Casimir bounds for Fe₁₅ as a wheel of 14 with spokes to alternate sites

All 15 sites are Fe³⁺ (s = 5/2). H = Σ J Sᵢ·Sⱼ over 21 bonds (model values, cm⁻¹):
J = 40 on 1–2, 1–14, 2–3, 3–4, 4–5, 5–6, 6–7, 7–8, 8–9, 9–10, 10–11, 11–12, 12–13, 13–14
J = 20 on 1–15, 3–15, 5–15, 7–15, 9–15, 11–15, 13–15
Bound E₀, the lowest of its 4.7×10¹¹ energies, by splitting H into solvable pieces.

Bounds, including those in the coupled state's steps, are rounded outwards (lower ones down, upper ones up). Gaps, the slack and its shares come from the printed numbers.

If H is a sum of pieces, E₀ is at least the sum of their lowest eigenvalues. S(A) sums the spins on the sites A, so S(A)² = Σ s(s+1) + 2Σ Sᵢ·Sⱼ. Two such spins of sizes a and b, coupled to c (written a ⊗ b → c), have S(A)·S(B) = [c(c+1) − a(a+1) − b(b+1)]/2. Images are under the 14 symmetries generated by (2 14)(3 13)(4 12)(5 11)(6 10)(7 9) and (1 3)(4 14)(5 13)(6 12)(7 11)(8 10).

Minimizing each bond, E₀ ≥ −14×40×(5/2)×(5/2 + 1) − 7×20×(5/2)×(5/2 + 1) = −6125. That would need S₁₅·S(1,3,5,7,9,11,13) = −7×8.75 = −61.25, below its minimum −46.25.

A star is a site with some of its neighbours. A linear program shares the couplings among stars:
  20 S₁·S(2,14,15) ≥ −20×(5/2)×(15/2 + 1) = −425 [7 images]
  20 S₁·S(2,14) ≥ −20×(5/2)×(5 + 1) = −300 [7 images]
Pairs in several pieces get their full J: 2×20 = 40 on 1–2 (and pairs equivalent by symmetry). So E₀ ≥ −7×425 − 7×300 = −5075. Bicliques such as S(1,3)·S(2,15) gain nothing.

Any state's mean energy bounds E₀ from above. A collinear state with 2, 4, 6, 8, 10, 12, 14, 15 down satisfies every bond and gives −14×250 − 7×125 = −4375. In a coupled state Sᵢ acts as gᵢS(A) (projection theorem), with g = 1 at first. Joining A to B adds the energy K times the product S(A)·S(B), where K = Σ J gᵢgⱼ over the bonds between them:
  Align S(4,6,15) to 15/2: g = 1/3.
  Align S(11,13) to 5: g = 1/2.
  S(4,6,15) with S₅, 15/2 ⊗ 5/2 → 5: product (30 − 63.75 − 8.75)/2 = −21.25, K = 2×40×(1/3) + 20×(1/3) = 100/3, energy −2125/3; g scales by (63.75 − 21.25)/30 = 17/12 and −5/12.
  S(4,5,6,15) with S₈, 5 ⊗ 5/2 → 15/2: product (63.75 − 30 − 8.75)/2 = 12.5, K = 0, energy 0; g scales by (30 + 12.5)/63.75 = 2/3 and 1/3.
  S(4,5,6,8,15) with S₇, 15/2 ⊗ 5/2 → 5: product (30 − 63.75 − 8.75)/2 = −21.25, K = 40×(17/54) + 40×(1/3) + 20×(17/54) = 290/9, energy −12325/18; g scales by (63.75 − 21.25)/30 = 17/12 and −5/12.
  S(4…8,15) with S₁₀, 5 ⊗ 5/2 → 15/2: product (63.75 − 30 − 8.75)/2 = 12.5, K = 0, energy 0; g scales by (30 + 12.5)/63.75 = 2/3 and 1/3.
  S(4…8,10,15) with S₉, 15/2 ⊗ 5/2 → 5: product (30 − 63.75 − 8.75)/2 = −21.25, K = 40×(17/54) + 40×(1/3) + 20×(289/972) = 7745/243, energy < −677.28; g scales by (63.75 − 21.25)/30 = 17/12 and −5/12.
  S₂ with S(4…10,15), 5/2 ⊗ 5 → 15/2: product (63.75 − 8.75 − 30)/2 = 12.5, K = 0, energy 0; g scales by (8.75 + 12.5)/63.75 = 1/3 and 2/3.
  S(2,4…10,15) with S₃, 15/2 ⊗ 5/2 → 5: product (30 − 63.75 − 8.75)/2 = −21.25, K = 40×(1/3) + 40×(4913/17496) + 20×(4913/17496) > 30.1817, energy < −641.36; g scales by (63.75 − 21.25)/30 = 17/12 and −5/12.
  S(2…10,15) with S₁₄, 5 ⊗ 5/2 → 15/2: product (63.75 − 30 − 8.75)/2 = 12.5, K = 0, energy 0; g scales by (30 + 12.5)/63.75 = 2/3 and 1/3.
  S₁ with S(2…10,14,15), 5/2 ⊗ 15/2 → 5: product (30 − 8.75 − 63.75)/2 = −21.25, K = 40×(17/54) + 40×(1/3) + 20×(83521/314928) > 31.2300, energy < −663.63; g scales by (8.75 − 21.25)/30 = −5/12 and 17/12.
  S(1…10,14,15) with S₁₂, 5 ⊗ 5/2 → 15/2: product (63.75 − 30 − 8.75)/2 = 12.5, K = 0, energy 0; g scales by (30 + 12.5)/63.75 = 2/3 and 1/3.
  S(1…10,12,14,15) with S(11,13), 15/2 ⊗ 5 → 5/2: product (8.75 − 63.75 − 30)/2 = −42.5, K = 40×(4913/17496)×(1/2) + 2×40×(1/3)×(1/2) + 40×(17/54)×(1/2) + 2×20×(1419857/5668704)×(1/2) > 30.2552, energy < −1285.84.
So E₀ ≤ −2125/3 − 12325/18 − 677.28 − 641.36 − 663.63 − 1285.84 < −4661.1, with S = 5/2.

method | certified E₀ | relative gap to −4872.3
21 bonds | ≥ −6125.0 | 26%
+ 155 stars | ≥ −5075.0 | 4.2%
+ 7 bicliques | ≥ −5075.0 | 4.2%
+ mixtures of S(A)², S(B)², S(A)·S(B) on pairs, ≤ 6 connected sites, stars or bicliques (0.1 s) | ≥ −5075.0 | 4.2%
SDP, ⟨O†O⟩ ≥ 0 for O linear in the spins (12 moments, <0.1 s) | ≥ −6125.1 | 26%
SDP, O quadratic (456 moments, 0.9 s) | ≥ −4882.4 | 0.21%
collinear | ≤ −4375.0 | 10%
coupled | ≤ −4661.1 | 4.3%
matrix-product state (80 multiplets kept, S = 5/2, 7 s) | ≤ −4872.3 | 0

Uncertified ⟨Sᵢ·Sⱼ⟩, averaged over images, in the matrix-product state (coupled state in brackets): −7.13 (−6.81) on 1–2, −6.26 (−6.05) on 1–15. The last split's slack, −4872.3 + 5075 = 202.7, divides among its pieces by how far their means in that state (from unrounded correlations) exceed their minima:
piece | mean | minimum | share with images
20 S₁·S(2,14) | −285.4 | −300 | 50%
20 S₁·S(2,14,15) | −410.7 | −425 | 49%
Rounding makes the shares total 99%.